Carrying a lower bound's operators from one geometry to the next: one C–Cl σ bond and two lone pairs of [Cl···CH₃···SH]⁻ with C 1.82 Å from Cl and 3.99 Å from S

The reacting complex [Cl···CH₃···SH]⁻, with C 1.82 Å from Cl and 3.99 Å from S, in a straight line. Its heavy atoms lie in the xy plane. We keep 6 electrons in 4 atom-centred combinations of RHF/def2-SVP orbitals, and freeze the other 38. They are 1 = sp(C→Cl), 2 = sp(Cl→C), 3 = pz(Cl), 4 = p(S).

Let a_p and b_p remove an up and a down electron from orbital p, and E_pq = a_p†a_q + b_p†b_q. Then H = Σ h_pq E_pq + ½ Σ (pq|rs) (E_pq E_rs − δ_qr E_ps) is defined by these rounded integrals, with h_pq = h_qp and (pq|rs) = (qp|rs) = (rs|pq). Any others are set to zero. That can drop small repulsion integrals, apart from their mean field, which we add to h. With that and the rounding, this H is only a model of the active space. Energies are in millihartree.
h11 = −1647, h22 = −2113, h33 = −1896, h44 = −921, h12 = −356, h14 = 3, h24 = −7
(11|11) = 724, (11|22) = 409, (11|33) = 308, (11|44) = 134, (22|22) = 649, (22|33) = 504, (22|44) = 100, (33|33) = 530, (33|44) = 93, (44|44) = 448
(12|12) = 15, (13|13) = 3, (23|23) = 45
(11|12) = 17, (11|14) = 10, (22|12) = 30, (22|14) = 4, (33|12) = 7, (33|14) = 2, (44|12) = −2
(13|23) = 2

E₀ is the lowest energy of this finite-basis H for 6 electrons with total spin 0. ⟨H⟩ is linear in the moments γ_pq = ⟨E_pq⟩ and Γ(pq|rs) = ⟨E_pq E_rs⟩ − δ_qr γ_ps, the spin-free one- and two-electron reduced density matrices (RDMs). As H is real, we can take the state to be real, with γ_pq = γ_qp and Γ(pq|rs) = Γ(rs|pq) = Γ(qp|sr). Minimizing ⟨H⟩ over all values of the moments that meet a chosen set of necessary conditions is a semidefinite program, and gives a lower bound (the variational 2-RDM method, or bootstrap).

Our operators are the excitations E_pq, the triplet excitations M_pq = √6 b_p†a_q, the singlet pairs S_pq = b_q a_p + b_p a_q, the triplet pairs T_pq = √6 a_q a_p, the hole pairs S† and T†, and c_p = √2 a_p and c†. The square roots only clear fractions. Averaging a state over all directions of its spin leaves γ and Γ unchanged, so we always do so, for trial states too. Then γ and Γ determine the averages of our operators' products. Normal ordering gives
⟨E_pq†E_rs⟩ = δ_pr γ_qs + Γ(qp|rs)
⟨M_pq†M_rs⟩ = 3δ_pr γ_qs − Γ(qp|rs) − 2Γ(qs|rp)
⟨S_pq†S_rs⟩ = Γ(pr|qs) + Γ(ps|qr)
For holes, add 2δ_pq w_rs + 2δ_rs w_pq − δ_ps w_rq − δ_rq w_ps to each Γ(pq|rs), where w = δ − γ.

The N-representability conditions that we impose are:
- Sum rules, two for the number of electrons and one for the total spin: Σ γ_pp = 6, Σ_r Γ(pq|rr) = 5γ_pq and Σ_r Γ(pr|rq) = −γ_pq.
- Box bounds: 0 ≤ γ_pp ≤ 2, 0 ≤ Γ(pp|qq) ≤ 4, and any other γ is within ±1 and Γ within ±2.
- ⟨A†A⟩ ≥ 0 for each single operator A above.
- The square O†O has ⟨O†O⟩ ≥ 0 for every real combination O of the operators in a chosen basis, so that their moment matrix ⟨A†B⟩ is positive semidefinite. It has a block for each type of operator, and the constant 1 counts as type E. Complete blocks give the P (S, T), Q (S†, T†) and G (E, M) conditions. With only two holes, Q alone would already be exact.

This H is small enough to diagonalize, so we do that first. To make a trial state, we take the main kets of the exact lowest state, and optimize and round their amplitudes. This trial state, which we don't normalize, gives an upper bound. In its kets, pq creates the singlet pair a_p†b_q† + a_q†b_p†, and pp creates a_p†b_p†.
ψ = 200|22 33 44⟩ + 188|12 33 44⟩ + 118|11 33 44⟩ − 13|14 22 33⟩ + 11|11 24 33⟩ − 5|11 22 44⟩
Its energy is U ≈ −6124.503, and its correlation energy, counted from the determinant of its most occupied natural orbitals, is 12.5. The orbitals hold 0.79, 1.21, 2.00 and 2.00 electrons. By the gap we mean U minus the lower bound, and by a gain or loss a rise or fall of the lower bound. We also solve with complete blocks beforehand, and use that bound and E₀ to judge our progress and decide when to stop.

We start with an empty basis. The bound is then −6493.

At each step we look for single operators or small groups that would rule out the current minimizer, and shortlist them, mainly by cheap estimates that use ψ. We try each candidate by solving again, and keep the one that raises the bound most per operator. Those that we show or work through are picked afterwards: the winner, and a sample that favours large gains and violations. Choices are made before rounding, and ties or very near ties are broken arbitrarily. Gains, losses and computed bounds follow from the rounded gaps, so a very small gain or loss shows as zero. Moments, matrix entries, weights and other diagnostics are each rounded from unrounded values, so they can disagree in the last digits, or show as zero when small. Numbers are computed in floating point unless they are called proved. Proved bounds are rounded outwards, and the windows between them come from the printed numbers, as do percentages. By the minimizer we mean the optimal moments, taken near their analytic centre if they aren't unique.

In tables, O combines the new operators, and perhaps some already in the basis, so that its square has a negative average at the minimizer.

Steps 1 to 8, showing only what we keep:
step | gap | add | O | ⟨O†O⟩ | in ψ | gain
1 | 368 | S11†, S12†, S22†, S33† | S22† + S33† + 0.7 S11† + 0.7 S12† | −28 | 0.5 | 205
2 | 162.5 | M11, M21 | M21 + 0.6 M11 | −2.5 | <0.01 | 74.5
3 | 88.0 | M41 | M41 − 0.9 M11 | −9.4 | 1.2 | 39.8
4 | 48.2 | S14† | S14† − 0.7 S11† | −2.1 | 0.52 | 20.4
5 | 27.84 | M44 | M41 + M44 | −12 | <0.1 | 12.66
6 | 15.18 | M42 | M42 + 0.5 M11 | −0.78 | 0.55 | 7.44
7 | 7.74 | M12 | M42 − 0.8 M12 | −5.0 | 1.0 | 3.92
8 | 3.82 | M22 | M41 + 0.8 M22 | −3.6 | 0.93 | 3.81

With 12 operators added, the gap is 0.009. We stop here, and accept this gap against the 0.007 that complete blocks would leave. We try removing each operator in turn, but drop none.

The dual solution is a certificate: it writes ⟨H⟩ as the bound plus nonnegative terms, such as weighted squares. A term's slack is its value in ψ, so the slacks add up to the gap and show where the bound, or ψ, falls short. In a tight certificate, an operator's square can therefore have a large weight only if the operator nearly annihilates ψ. A certificate's split into squares isn't unique, so squares that we quote in different places can come from different splits.

The sum-of-squares certificate for the conditions that we chose, rounded to rational numbers and verified in exact arithmetic, proves E₀ ≥ −6124.512. These are some of its main squares:
weight | operator | slack
236 | S12† + 0.88 S22† + 0.42 S11† + 0.03 S14† | 0.0003
116 | M22 + 0.66 M12 + 0.59 M11 + 0.47 M21 + … | 0.001
26 | S22† − 0.59 S11† | 0.0001
20 | M44 − 0.83 M12 − 0.59 M21 + 0.51 M11 + … | 0.0003
The operator S12† + 0.8 S11† puts an electron into the bonding combination of sp(Cl→C) and sp(C→Cl), φ2 + 0.8φ1 (where φ_p is orbital p), which already holds 1.98 electrons. So its square averages to only 0.025 in ψ, against 1.1 for S12† alone.
The operator M22 + 0.8 M12 puts an electron into the bonding combination of sp(Cl→C) and sp(C→Cl), φ2 + 0.8φ1, which already holds 1.98 electrons. So its square averages to only 0.038 in ψ, against 1.7 for M22 alone.
To see why S22† and S11† go together, note that S22†|11 33 44⟩ = S11†|22 33 44⟩. These kets have amplitudes 118 and 200 in ψ, so they cancel in S22† − 0.59 S11†. Its square averages to 0 in ψ, against 0.44 for S22† alone.

With the trial state, we have proved −6124.512 ≤ E₀ ≤ −6124.502, a window of 0.010, or 0.080% of ψ's correlation energy. Our earlier diagonalization gave E₀ ≈ −6124.510, so the lower bound is off by 0.002 and the upper by 0.008.

The next geometry: one C–Cl σ bond and two lone pairs of [Cl···CH₃···SH]⁻ with C 2.01 Å from Cl and 2.50 Å from S. The orbitals are now 1 = p(C→Cl), 2 = sp(Cl→C), 3 = pz(Cl), 4 = p(S). We number each geometry's orbitals to match the last as well as we can, by their names, integrals and mean-field density, and carry each operator over by those numbers. H now has these integrals:
h11 = −1504, h22 = −2069, h33 = −1874, h44 = −1075, h12 = −246, h14 = 56, h24 = −16
(11|11) = 665, (11|22) = 348, (11|33) = 268, (11|44) = 225, (22|22) = 614, (22|33) = 489, (22|44) = 132, (33|33) = 525, (33|44) = 118, (44|44) = 469
(12|12) = 12, (13|13) = 2, (14|14) = 4, (23|23) = 42
(11|14) = 20, (22|12) = 24, (22|14) = 11, (22|24) = −2, (33|12) = 8, (33|14) = 7, (44|12) = −9, (44|14) = −3, (44|24) = −2
(13|23) = 2

As before, we first diagonalize H, solve with complete blocks, and make a trial state:
ψ = 200|22 33 44⟩ + 141|12 33 44⟩ − 74|14 22 33⟩ + 62|11 33 44⟩ + 43|11 24 33⟩ + 15|11 22 33⟩ − 2|11 22 44⟩
Its energy is U ≈ −5936.090, and its correlation energy, counted from the determinant of its most occupied natural orbitals, is 9.8. The orbitals hold 0.67, 1.48, 2.00 and 1.85 electrons.

With the same 12 operators, the bound is −5947.28 and the gap is 11.19. This is what removing some of them would lose, for the last H and for this one:
operator | loss before | loss now
M11 | 29.43 | 99.9
M21 | 13.27 | 25.7
M42 | 14.98 | 37.5
M44 | 8.33 | 38.8
S11† | 16.25 | 51.9
S14† | 16.99 | 62.0
S22† | 90.7 | 102.5

Step 1. The gap is 11.19. We try 22 candidates, and show 10.
(a) The minimizer has Γ(14|14) = −2 (0.06 in ψ; coefficient 4 in ⟨H⟩, counting every term with this moment), γ11 = 0.69, γ44 = 1.81, Γ(11|11) = 0.18 and Γ(44|44) = 1.63. For O = S44† + 0.8 S11†,
⟨O†O⟩ = [4 − 4γ44 + 2Γ(44|44)] + 0.64[4 − 4γ11 + 2Γ(11|11)] + 3.2Γ(14|14) = 0.02 + 1.02 − 6.40 = −5.36, against 1.2 in ψ.
Adding S44† would constrain Γ(14|14), whose box-bound term has slack 8.2. It gains 10.54.
(b) For O = S11 + 0.7 S44,
⟨O†O⟩ = 2Γ(11|11) + 0.98Γ(44|44) + 2.8Γ(14|14) = 0.36 + 1.60 − 5.60 = −3.64, against 2.2 in ψ.
Adding S11 and S44 would constrain Γ(14|14), whose box-bound term has slack 8.2. They gain 5.85.
(c) The minimizer has γ22 = 1.49, Γ(14|22) = −0.75, Γ(14|41) = −0.37 and Γ(22|22) = 1.06. For O = E41 + 0.8 E14 + 0.3 E22,
⟨O†O⟩ = [γ11 + Γ(14|41)] + 0.64[γ44 + Γ(14|41)] + 0.09[γ22 + Γ(22|22)] + 1.6Γ(14|14) + 1.08Γ(14|22) = 0.32 + 0.92 + 0.23 − 3.20 − 0.81 = −2.54, against 0.68 in ψ.
Adding E14, E22 and E41 would constrain Γ(14|14), whose box-bound term has slack 8.2. They gain 6.55.
Gains from other candidates: E14, E33 and E41 → 8.16; E14 and E41 → 5.26; M14 → 10.47; M24 → 1.15; T12† and T14† → 0.72; T12† and T24† → 1.62; T13† and T34† → 1.62.
We keep S44†, which puts a singlet pair into p(S). Note that S44†|11 22 33⟩ = −S14†|14 22 33⟩. These kets have amplitudes 15 and −74 in ψ, so they cancel in S44† − 0.2 S14†. Its square averages to 0.000002 in ψ, against 0.0091 for S44† alone. The new certificate has S44† in the square of S44† − 0.17 S14† + …, with weight 139, and its cross terms with S44† supply 96 of the coefficient 112 of γ14 in ⟨H⟩.

If a square averages to −v at the minimizer, forcing it up to zero should raise the bound by about kv²/2, where k is its stiffness. A new operator often gains more than that, since it allows other squares too. One extra solve gives the stiffness of every square: 1/k = gᵀ(∇²Φ)⁻¹g, where g is the gradient of that average with respect to the independent moments, and Φ = −μ Σ log det is the interior-point solver's barrier, summed over the blocks and scalar inequalities, at the central path's point with μ = gap/200. These estimates can be a poor guide, so we leave them out at steps where box bounds account for much of the gap, and out of a step's table, or its set of worked examples, if that has an estimate far above the gap.

Step 2. The gap is 0.653. We try 22 candidates, and show 11.
Slack in each block or other part of the certificate, leaving out any that rounds to zero: M 0.54, S† 0.11.
Terms with most slack, taking at most one from each block: the square of M21 + 0.85 M41 − 0.5 M12 + 0.46 M11 + … with weight 34 has 0.51; the square of S44† + 0.69 S22† + 0.52 S12† − 0.36 S14† + … with weight 88 has 0.11.
(a) The minimizer has Γ(13|34) = 0.54 (0.45 in ψ; coefficient 0 in ⟨H⟩), γ11 = 0.68, γ14 = −0.46, γ44 = 1.84, Γ(13|31) = −0.68 and Γ(34|43) = −1.84. For O = E31 − E34,
⟨O†O⟩ = [γ11 + Γ(13|31)] + [γ44 + Γ(34|43)] − 2[γ14 + Γ(13|34)] = 0.000 + 0.000 − 0.160 = −0.160, against less than 0.001 in ψ.
Adding E31 and E34 would give the enlarged matrix the lowest eigenvalue −0.083, whose eigenvector's square has stiffness 27, which suggests a gain of 0.093. They gain 0.191.
(b) The minimizer has Γ(14|22) = −0.61 (−0.77 in ψ; coefficient 22 in ⟨H⟩). For A = M21, B = M22 and C = M24,
⟨A†A⟩ = 3γ11 − 2Γ(11|22) − Γ(12|21) = 0.35
⟨A†B⟩ = 3γ12 − 3Γ(12|22) = 0.51, ⟨B†B⟩ = 3γ22 − 3Γ(22|22) = 1.34
⟨A†C⟩ = 3γ14 − Γ(12|24) − 2Γ(14|22) = −0.66, ⟨B†C⟩ = 3γ24 − 3Γ(22|24) = 0.46, ⟨C†C⟩ = 3γ44 − 2Γ(22|44) − Γ(24|42) = 1.42
So O = A − 0.5B + 0.5C has ⟨O†O⟩ = −0.36, against 0.056 in ψ.
Adding M24 would give eigenvalue −0.38 and stiffness 1.4, so we expect 0.10. It gains 0.588.
(c) The minimizer has Γ(22|24) = 0.162 (0.22 in ψ; coefficient −4 in ⟨H⟩), γ24 = 0.315 (0.28 in ψ; coefficient −32 in ⟨H⟩), γ22 = 1.480, Γ(22|22) = 1.03, Γ(22|44) = 2.68 and Γ(24|42) = −1.27. For O = S24† + 0.9 S22†,
⟨O†O⟩ = [2 − γ22 − γ44 + Γ(22|44) + Γ(24|42)] + 0.81[4 − 4γ22 + 2Γ(22|22)] + 1.8[2Γ(22|24) − 2γ24] = 0.09 + 0.11 − 0.55 = −0.35, against 0.007 in ψ.
Adding S24† would give eigenvalue −0.22 and stiffness 0.86, so we expect 0.021. It gains 0.651.
Gains from other candidates: E22, E33 and E42 → 0.407; E23 and E43 → 0.390; E32 and E34 → 0.478; M14 → 0.635; T12† and T14† → 0.484; T12†, T14† and T24† → 0.572; T13† and T23† → 0.517; c2† and c4† → 0.264.
We keep S24†, which puts a singlet pair into sp(Cl→C) and p(S). The operator S24† + 0.5 S22† puts an electron into the combination of orbitals φ4 + 0.5φ2, which already holds 2.00 electrons. So its square averages to only 0.0058 in ψ, against 0.075 for S24† alone. The new certificate has S24† in the square of S24† + 0.4 S22† + 0.32 S11† + 0.25 S12† + …, with weight 68.

With 2 operators added, the gap is 0.002. We stop here, and accept this gap against the 0.002 that complete blocks would leave. We try removing each operator in turn, but drop none.

The sum-of-squares certificate for the conditions that we chose, rounded to rational numbers and verified in exact arithmetic, proves E₀ ≥ −5936.092. These are some of its main squares:
weight | operator | slack
142 | S22† + 0.6 S12† − 0.29 S14† + 0.26 S11† + … | 0.001
92 | M21 + 0.58 M11 − 0.3 M42 + 0.29 M22 + … | <0.0001
71 | M22 + 0.41 M44 + 0.38 M42 + 0.38 M11 + … | 0.0001
45 | M41 − 0.75 M11 − 0.55 M44 + 0.32 M12 + … | 0.0001
The operator S22† + 0.6 S12† puts an electron into the bonding combination of sp(Cl→C) and p(C→Cl), φ2 + 0.6φ1, which already holds 1.99 electrons. So its square averages to only 0.021 in ψ, against 0.16 for S22† alone.

With the trial state, we have proved −5936.092 ≤ E₀ ≤ −5936.090, a window of 0.002, or 0.020% of ψ's correlation energy. Our earlier diagonalization gave E₀ ≈ −5936.0919, so the lower bound is off by 0.0001 and the upper by 0.0019.

The next geometry: one C–S σ bond and two lone pairs of [Cl···CH₃···SH]⁻ with C 2.98 Å from Cl and 1.91 Å from S. The orbitals are now 1 = sp(C→S), 2 = p(Cl), 3 = pz(Cl), 4 = sp(S→C). H now has these integrals:
h11 = −1380, h22 = −1790, h33 = −1778, h44 = −1249, h12 = −26, h14 = −303, h24 = 9
(11|11) = 714, (11|22) = 180, (11|33) = 166, (11|44) = 387, (22|22) = 513, (22|33) = 456, (22|44) = 121, (33|33) = 514, (33|44) = 116, (44|44) = 580
(12|12) = 2, (14|14) = 15, (23|23) = 29
(11|12) = −17, (11|14) = 13, (22|14) = −4, (22|24) = 2, (33|14) = −3, (33|24) = 2, (44|12) = −7, (44|14) = 30

As before, we first diagonalize H, solve with complete blocks, and make a trial state:
ψ = 200|14 22 33⟩ + 196|22 33 44⟩ + 134|11 22 33⟩ + 28|12 33 44⟩ − 25|11 24 33⟩ + 2|11 33 44⟩
Its energy is U ≈ −5899.524, and its correlation energy, counted from the determinant of its most occupied natural orbitals, is 12.5. The orbitals hold 0.86, 1.98, 2.00 and 1.16 electrons.

With the same 14 operators, the bound is −5899.552 and the gap is 0.028. This is what removing some of them would lose, for the last H and for this one:
operator | loss before | loss now
M11 | 47.2 | 89.1
M12 | 0.179 | 0.160
M21 | 0.673 | 0.327
M22 | 0.411 | 0.099
M41 | 56.7 | 89.5
M42 | 13.79 | 14.93
M44 | 0.594 | 2.062
S12† | 8.60 | 0.083
S33† | 95.9 | 58.0

We add nothing here, and accept this gap against the 0.001 that complete blocks would leave. We try removing each operator in turn, but drop none.

The sum-of-squares certificate for the conditions that we chose, rounded to rational numbers and verified in exact arithmetic, proves E₀ ≥ −5899.553. These are some of its main squares:
weight | operator | slack
211 | S14† + 0.68 S11† + 0.51 S44† − 0.07 S24† + … | <0.0001
211 | M11 + 0.7 M44 + 0.43 M41 + 0.2 M22 + … | 0.001
101 | S44† − 0.68 S11† + 0.03 S12† + … | <0.0001
52 | M22 − 0.32 M41 + 0.22 M44 − 0.07 M42 + … | 0.022
The operator S14† + 0.9 S11† puts an electron into the bonding combination of sp(S→C) and sp(C→S), φ4 + 0.9φ1, which already holds 1.98 electrons. So its square averages to only 0.016 in ψ, against 1.1 for S14† alone.

With the trial state, we have proved −5899.553 ≤ E₀ ≤ −5899.523, a window of 0.030, or 0.24% of ψ's correlation energy. Our earlier diagonalization gave E₀ ≈ −5899.525, so the lower bound is off by 0.028 and the upper by 0.002.

Here is a summary, with the gap that each H has if we give it the final basis, or complete blocks:
C–Cl minus C–S in Å | gap at first | added | dropped | kept | gap then | with the final basis | with complete blocks
−2.17 | 368 | 12 | 0 | 12 | 0.009 | 0.007 | 0.007
−0.49 | 11.19 | 2 | 0 | 14 | 0.002 | 0.002 | 0.002
1.07 | 0.028 | 0 | 0 | 14 | 0.028 | 0.028 | 0.001